Two qubits with Heisenberg exchange, and two modes with transverse and bond coupling

With Pauli matrices X, Y, Z and untruncated oscillators a and b, in units of a's quantum,
H = 0.25(Z₁ + Z₂) − 0.5(X₁X₂ + Y₁Y₂ + Z₁Z₂) + a†a + 1.5b†b + 0.5(X₁ − X₂)(a + a†) + 0.15(X₁X₂ + Y₁Y₂ + Z₁Z₂)(b + b†).
Bound the ground energy E from below, by sums of squares and by constraints on the ground state's moments.

Bounds are rounded outwards (lower ones down, upper ones up). Gaps and percentages come from the printed numbers, unless stated otherwise.

H is real and commutes with Z₁Z₂(−1)^(a†a) and the relabelling (2 → 1, 1 → 2, a → −a). A Ritz state with up to 10 quanta gives E ≤ −1.2297546, which is S ≈ 0.230 below the uncoupled level at −1.000. Dropping the squares A†A with A = 0.5(X₁ − X₂) + a and 1.5A†A with A = 0.1(X₁X₂ + Y₁Y₂ + Z₁Z₂) + b leaves −0.545 + 0.25(Z₁ + Z₂) + 0.03X₁X₂ − 0.47(Y₁Y₂ + Z₁Z₂), so E ≥ −1.7222, a gap of 2.1 S.

Any other squares A†A may be dropped too, if what remains acts on the qubits alone. Letting A combine a, a†, b, b† and qubit operators of the same symmetry gives −1.2663, closing 93% of that gap. Further terms in A, the best pair first, with the runners-up in brackets:
Z₁Z₂a and Z₁Z₂a†: −1.2498, 96% closed (in their place, the pair with Y₁Y₂a would reach about −1.2522 and that with X₁X₂a −1.2585).
(Z₁a + Z₂a) and (Z₁a† + Z₂a†): −1.2445, 97% closed (in their place, the pair with X₁X₂a would reach about −1.2485 and that with Y₁Y₂a −1.2485).

Pruned and rounded, such a certificate is H = R + Σ Qᵢⱼvᵢ†vⱼ, with Q positive semidefinite and given by its lower triangle:
v = (X₁ − X₂, i(Y₁ − Y₂), i(Y₁Z₂ − Z₁Y₂), a, a†, Z₁a† + Z₂a†, Z₁Z₂a),
Q = [0.247; −0.17, 0.15; 0.084, −0.045, 0.07; 0.244, −0.106, 0.057, 0.506; 0.101, −0.083, 0.044, 0, 0.102; −0.027, 0.032, 0.004, −0.025, 0, 0.015; 0.019, 0.023, 0.123, −0.015, 0, 0.025, 0.362].
v = (X₁X₂, Y₁Y₂, Z₁Z₂, b),
Q = [0.016; 0.015, 0.016; 0.015, 0.015, 0.016; 0.15, 0.15, 0.15, 1.5].
Expanding reproduces H's terms with oscillators, for example:
X₁a: 0.244 + 0.101 + 0.032 + 0.123 = 0.5
X₁X₂b: 0.15
Y₁Y₂b: 0.15
Z₁Z₂b: 0.15
a†a: 0.506 + 0.102 + 2·0.015 + 0.362 = 1
b†b: 1.5
iY₁a: −0.027 + 0.106 − 0.083 + 0.004 = 0
X₁Z₂a: −0.027 + 0.023 + 0.004 = 0
iY₁Z₂a: −0.019 + 0.032 − 0.057 + 0.044 = 0
Z₁a²: −0.025 + 0.025 = 0
What remains is R = −1.114 + 0.164(X₁X₂ − Z₁Z₂) + 0.166Y₁Y₂, whose lowest eigenvalue gives E ≥ −1.28. This short version closes 90% of the first gap.

Allowing every A that is linear in the oscillators is the same as minimizing ⟨H⟩ over moments of degree 2 with all ⟨A†A⟩ ≥ 0, and gives −1.22997. An eigenstate also has ⟨[H, O]⟩ = 0, which that optimum violates. Of the most violated cases, these four gain most, with shares from unrounded bounds:
[H, X₁X₂b²] = −0.3b + 0.3(Y₁Y₂b + Z₁Z₂b) − 3X₁X₂b² + 0.5i(X₁Y₂b² + Y₁X₂b²) has the mean −0.0061. Imposed alone, it closes 1.8% of what is left.
[H, X₁X₂a²] = X₁a − X₂a − 2X₁X₂a² + 0.5i(X₁Y₂a² + Y₁X₂a²) has the mean 0.0047. Imposed alone, it closes 1.8% of what is left.
[H, X₁a] = −0.5 + 0.5X₁X₂ − X₁a + 0.5iY₁a − i(Y₁Z₂a − Z₁Y₂a) + 0.3i(Y₁Z₂ab + Y₁Z₂b†a − Z₁Y₂ab − Z₁Y₂b†a) has the mean 7.6e-4. Imposed alone, it closes under 1% of what is left.
[H, X₁X₂b] = −0.15 + 0.15(Y₁Y₂ + Z₁Z₂) − 1.5X₁X₂b + 0.5i(X₁Y₂b + Y₁X₂b) has the mean 0.0010. Imposed alone, it closes under 1% of what is left.
A ground state has ⟨O†[H, O]⟩ ≥ 0 as well, since O cannot lower its energy. The cases that limit the fourth moments are
O = a²: ⟨X₁a†²a − X₂a†²a + 2a†²a²⟩ ≤ 0.
O = ab: ⟨0.5(X₁a†b†b − X₂a†b†b) + 0.15(X₁X₂a†b†a + Y₁Y₂a†b†a + Z₁Z₂a†b†a) + 2.5a†b†ab⟩ ≤ 0.
O = b²: ⟨0.3(X₁X₂b†²b + Y₁Y₂b†²b + Z₁Z₂b†²b) + 3b†²b²⟩ ≤ 0.

In the table O runs over the products whose commutator fits the degree, and ⟨Oᵢ†[H, Oⱼ]⟩ is a positive matrix.
constraints | moments | lower bound | gap/S | time
degree 2: squares | 44 | −1.22997 | 9.4e-4 | 20 ms
and [H, O] | 44 | −1.22992 | 7.2e-4 | 20 ms
and O†[H, O] | 44 | −1.22992 | 7.2e-4 | 50 ms
degree 4: squares alone | 189 | −1.22997 | 9.4e-4 | 80 ms
and O†[H, O] for O = a², ab, b² | 189 | −1.229774 | 8.4e-5 | 90 ms
and [H, O] | 189 | −1.229767 | 5.4e-5 | 0.1 s
and O†[H, O] | 189 | −1.2297637* | 4.0e-5 | 0.4 s
*Proved, but the solver was too inaccurate to tell whether these constraints give more.
Squares of degree 4 alone gain nothing, as their quartic terms cannot cancel. The solver's residuals are bounded with the ground state's ‖aᵏψ‖ ≤ 1 and ‖bᵏψ‖ ≤ 0.3ᵏ, which follow from taking those powers for O. Maximizing ⟨H⟩ under the last row's constraints gives E ≤ −1.2297459 with no trial state.

With ⟨H⟩ held below the Ritz bound, the sixth row encloses these moments of the equal mixture of ground states:
moment | first row's optimum (uncertified) | proved
⟨Z₁⟩ | −0.834 | [−0.8340, −0.8338]
⟨X₁X₂⟩ | −0.424 | [−0.4246, −0.4244]
⟨Y₁Y₂⟩ | 0.253 | [0.2538, 0.2539]
⟨Z₁Z₂⟩ | 0.829 | [0.8293, 0.8295]
⟨X₁a⟩ | −0.327 | [−0.3264, −0.3263]
⟨X₁X₂b⟩ | 0.013 | [0.0132, 0.0133]
⟨Y₁Y₂b⟩ | −0.021 | [−0.0216, −0.0215]
⟨Z₁Z₂b⟩ | −0.075 | [−0.0743, −0.0742]
⟨a²⟩ | 0.327 | [0.3263, 0.3264]